Testing the textbook uncertainty estimate for a Coulomb potential with a 1/r⁴ core in three dimensions

(a) A particle in three dimensions has H = −∇² + V with V = 9/r⁴ − 60/r (ħ²/2m = 1). E₀ is its lowest energy. The kinetic energy here is at least (9/4)/⟨r²⟩. Let C be the minimum over s > 0 of F = 9/(4s²) + V(s). Prove or refute the claim E₀ ≥ C.
(b) E₀ is its lowest energy with angular momentum ℓ = 1. The kinetic energy here is at least (25/4)/⟨r²⟩. Let C be the minimum over s > 0 of F = 25/(4s²) + V(s). The rest is as in (a).
(c) E₀ is its lowest energy with angular momentum ℓ = 2. The kinetic energy here is at least (49/4)/⟨r²⟩. Let C be the minimum over s > 0 of F = 49/(4s²) + V(s). The rest is as in (a).

Bounds, including those on C, are rounded outwards (lower ones down, upper ones up). Gaps and percentages come from the rounded numbers as printed.

(a) The ground state has no node, so work among radial states. Here ∇²ψ = ψ″ + 2ψ′/r, with weight r².

Jensen's inequality would settle it if V were convex in r², but −60/r is concave in it. Here F = −60/s + 9/(4s²) + 9/s⁴, and
  s⁴(F + 403/8) = 403s⁴/8 − 60s³ + 9s²/4 + 9 = s(s − 7/8)²(403s/8 + 901/32) + (6633/512)(s − 5/6)² + 71s/2048 + 7/2048 ≥ 0
while F(7/8) = −480/7 + 144/49 + 36864/2401 < −50.27. So C is at most that, and at least −403/8 > −50.38.

For real W(r), integrating ‖ψ′ + Wψ‖² by parts gives H = A†A + U, with A = d/dr + W and U = V + div W − W², where div W = W′ + 2W/r (it is enough to treat ψ that vanish near r = 0). As A†A ≥ 0, E₀ ≥ inf U, and a number lies under U if the difference can be written with no negative term. With W = b + a/r², U = −b² + (2b − 60)/r − 2ab/r² + (9 − a²)/r⁴, and inf U is largest near a = −3.00 and b = 4.19. For W = 4 − 3/r²,
  div W = 8/r and W² = 16 − 24/r² + 9/r⁴
  U = −16 − 52/r + 24/r²
  r²(U + 265/6) = 169r²/6 − 52r + 24 = (169/6)(r − 12/13)² ≥ 0
so E₀ ≥ −265/6 > −44.17. That exceeds C, so the claim is true here.

Upper bound. The mean energy of any trial state is at least E₀. Take ψ = φ = r⁸ e^(−9r), so that ψ′/φ = 8/r − 9. Averaging over the normalized φ², ⟨rⁿ⁺¹⟩/⟨rⁿ⟩ = (n + 19)/18, so ⟨1/r⁴⟩ = 243/170, ⟨1/r²⟩ = 18/17 and ⟨1/r⟩ = 1. Then
  kinetic = ⟨81 − 144/r + 64/r²⟩ = 81 − 144 + 1152/17 = 81/17
  potential = ⟨−60/r + 9/r⁴⟩ = −60 + 2187/170 = −8013/170
and E₀ ≤ 81/17 − 8013/170 = −7203/170 < −42.37.

So −44.17 ≤ E₀ ≤ −42.37, a gap of 17% of the zero-point energy (10.9). Numerically (uncertified) E₀ ≈ −42.443. On the same scale the lower bound misses it by 16%, and the upper by 0.67%. C ≈ −50.283 lies below the numerical E₀ by 72% of that scale.

(b) Writing ψ = rYf(r), with Y a spherical harmonic, makes f a radial function in 5 dimensions, with ∇²f = f″ + 4f′/r and weight r⁴.

Jensen's inequality would settle it if V were convex in r², but −60/r is concave in it. Here F = −60/s + 25/(4s²) + 9/s⁴, and
  s⁴(F + 5490/121) = 5490s⁴/121 − 60s³ + 25s²/4 + 9 = (s − 11/12)²(5490s²/121 + 255s/11 + 85/8) + 83/1152 ≥ 0
while F(9/10) = −200/3 + 625/81 + 10000/729 = −32975/729 < −45.23. So C is at most that, and at least −5490/121 > −45.38.

For real W(r), integrating ‖f′ + Wf‖² by parts gives H = A†A + U, with A = d/dr + W and U = V + div W − W², where div W = W′ + 4W/r (it is enough to treat f that vanish near r = 0). With W = b + a/r², U = −b² + (4b − 60)/r − 2ab/r² + 2a/r³ + (9 − a²)/r⁴, and inf U is largest near a = −2.94 and b = 4.86. For W = 24/5 − 14/(5r²),
  div W = 96/(5r) − 28/(5r³) and W² = 576/25 − 672/(25r²) + 196/(25r⁴)
  U = −576/25 − 204/(5r) + 672/(25r²) − 28/(5r³) + 29/(25r⁴)
  r⁴(U + 208/5) = 464r⁴/25 − 204r³/5 + 672r²/25 − 28r/5 + 29/25 = (r − 1)²[(464/25)(r − 23/232)² + 451/580] + 1/5 ≥ 0
so E₀ ≥ −208/5 = −41.6. That exceeds C, so the claim is true here.

Upper bound. Take f = φ = r⁷ e^(−26r/3), so that f′/φ = 7/r − 26/3. Averaging over the normalized φ², ⟨rⁿ⁺¹⟩/⟨rⁿ⟩ = 3(n + 19)/52, so ⟨1/r⁴⟩ = 228488/185895, ⟨1/r²⟩ = 1352/1377 and ⟨1/r⟩ = 26/27. Then
  kinetic = ⟨676/9 − 364/(3r) + 49/r²⟩ = 676/9 − 9464/81 + 66248/1377 = 8788/1377
  potential = ⟨−60/r + 9/r⁴⟩ = −520/9 + 228488/20655 = −964912/20655
and E₀ ≤ 8788/1377 − 964912/20655 < −40.33.

So −41.60 ≤ E₀ ≤ −40.33, a gap of 9.8% of the height above the bottom of the well (13.0). Numerically (uncertified) E₀ ≈ −40.395. On the same scale the lower bound misses it by 9.3%, and the upper by 0.50%. C ≈ −45.270 lies below the numerical E₀ by 38% of that scale.

(c) Writing ψ = r²Yf(r), with Y a spherical harmonic, makes f a radial function in 7 dimensions, with ∇²f = f″ + 6f′/r and weight r⁶.

Jensen's inequality would settle it if V were convex in r², but −60/r is concave in it. Here F = −60/s + 49/(4s²) + 9/s⁴, and
  s⁴(F + 311/8) = 311s⁴/8 − 60s³ + 49s²/4 + 9 = (s − 1)²(311s²/8 + 71s/4 + 71/8) + 1/8 ≥ 0
while F(1) = −60 + 49/4 + 9 = −155/4 = −38.75. So C is at most that, and at least −311/8 = −38.875.

For real W(r), integrating ‖f′ + Wf‖² by parts gives H = A†A + U, with A = d/dr + W and U = V + div W − W², where div W = W′ + 6W/r (it is enough to treat f that vanish near r = 0). With W = b + a/r², U = −b² + (6b − 60)/r − 2ab/r² + 4a/r³ + (9 − a²)/r⁴, and inf U is largest near a = −2.75 and b = 5.18. For W = 21/4 − 11/(4r²),
  div W = 63/(2r) − 11/r³ and W² = 441/16 − 231/(8r²) + 121/(16r⁴)
  U = −441/16 − 57/(2r) + 231/(8r²) − 11/r³ + 23/(16r⁴)
  r⁴(U + 591/16) = 75r⁴/8 − 57r³/2 + 231r²/8 − 11r + 23/16 = (r − 6/5)²[(75/8)(r − 8/25)² + 17/3800] + (1/95)(r − 43/20)² ≥ 0
so E₀ ≥ −591/16 > −36.938. That exceeds C, so the claim is true here.

Upper bound. Take f = φ = r⁶ e^(−25r/3), so that f′/φ = 6/r − 25/3. Averaging over the normalized φ², ⟨rⁿ⁺¹⟩/⟨rⁿ⟩ = 3(n + 19)/50, so ⟨1/r⁴⟩ = 78125/74358, ⟨1/r²⟩ = 1250/1377 and ⟨1/r⟩ = 25/27. Then
  kinetic = ⟨625/9 − 100/r + 36/r²⟩ = 625/9 − 2500/27 + 5000/153 = 4375/459
  potential = ⟨−60/r + 9/r⁴⟩ = −500/9 + 78125/8262 = −380875/8262
and E₀ ≤ 4375/459 − 380875/8262 < −36.568.

So −36.938 ≤ E₀ ≤ −36.568, a gap of 2.2% of the height above the bottom of the well (16.7). Numerically (uncertified) E₀ ≈ −36.6198. On the same scale the lower bound misses it by 1.9%, and the upper by 0.31%. C ≈ −38.7509 lies below the numerical E₀ by 13% of that scale.